An off-centre donor in a parabolic wire and a parallel magnetic field

The confinement has ω_x = 0.5 and ω_y = 0.5, and B = 2 lies along z. In effective atomic units and without spin, H = ½(p + A)² + 0.125(x − 1)² + 0.125y² − 1/r, with A = (−y, x, 0). Enclose E, the second level with even parity under z → −z, in the 3D continuum.

Bounds, including intermediate ones, are rounded outwards (lower ones down, upper ones up). Gaps and percentages come from the printed numbers.

Expanded, H = H₀ − 1/r with H₀ = ½p² + 0.625ρ² − 0.25x + L_z + 0.125, where ρ² = x² + y². Its normal modes have Ω⁴ − 4.5Ω² + 0.0625 = 0, or Ω = 0.1180 and 2.118, and motion along z is free. So its spectrum in the sector starts at E₀ ≈ 1.118.

Giving 0.07p² to the attraction puts its level n = 2 at −0.125/0.14. Then H₀ − 0.07p² has Ω⁴ − 4.15Ω² + 0.005625 = 0, or Ω = 0.036822 and 2.0368; and a classical minimum of −7/30, so it's at least 0.8034. Together, E ≥ −0.0895.

To prove E ≥ ε, show that H − ε has at most one negative eigenvalue. For a share t of the kinetic energy, write H − ε = [t(p² + λ²)/2 − 1/r] + W. The bracket is diagonal in the Sturmians, which are Coulomb functions with the common exponent λ and ⟨1/r⟩ = 1. Its entries are tλn − 1, with n = radial nodes + ℓ + 1, so only the first few are negative. If W ≥ 0, then W ≥ WP(PWP)⁻¹PW for any projector P (Aronszajn), and with P on a few Sturmians that leaves a finite matrix.

Now P takes all Sturmians with n ≤ N. The upper bound is Rayleigh–Ritz's in the same shells, with its own λ, and both are checked in interval arithmetic.
N | functions | λ | t | lower | upper | gap/binding | seconds, given λ
2 | 4 | 3 | 0.13 | 0.24 | 1.02 | 1.6 | 0.03
3 | 10 | 3 | 0.11 | 0.43 | 0.85 | 0.89 | 0.05
5 | 35 | 3 | 0.091 | 0.568 | 0.692 | 0.26 | 0.04
7 | 84 | 3 | 0.083 | 0.618 | 0.657 | 0.082 | 0.07
10 | 220 | 3 | 0.08 | 0.6396 | 0.6459 | 0.013 | 0.4
14 | 560 | 3 | 0.08 | 0.64326 | 0.64395 | 0.0015 | 2
With E₀ ≈ 1.118034, the binding energy obeys 0.47408 ≤ E₀ − E ≤ 0.47478, and relative gaps use its lower end. The earlier lower bound falls short of the best upper one by 155% (shared kinetic energy).

Keeping only the lowest angular momenta, at N = 10 and the same λ, with t searched afresh:
max ℓ | its weight in ψ at N = 14 (uncertified) | lower | upper
0 | 0.0320 | −0.32 | 2.4
1 | 0.5690 | 0.41 | 0.85
2 | 0.2252 | 0.52 | 0.77
3 | 0.1036 | 0.584 | 0.698
4 | 0.0386 | 0.610 | 0.674

The best Ritz function's moments (uncertified) are ⟨1/r⟩ ≈ 0.708, ⟨x²⟩ ≈ 1.28, ⟨y²⟩ ≈ 0.727, ⟨z²⟩ ≈ 1.47, ⟨x⟩ ≈ 0.723 and ⟨L_z⟩ ≈ −1.37.

Other levels, bounded the same way:
sector | level | lower | upper | level − E ≥ | ≤
even in z | 1 | 0.16242 | 0.16244 | −0.48153 | −0.48082

Varying a factor on the confining frequencies:
factor | E₀ | binding at least | at most
0.7 | 1.059 | 0.5230 | 0.5244
1 | 1.118 | 0.47408 | 0.47478
1.4 | 1.221 | 0.4018 | 0.4069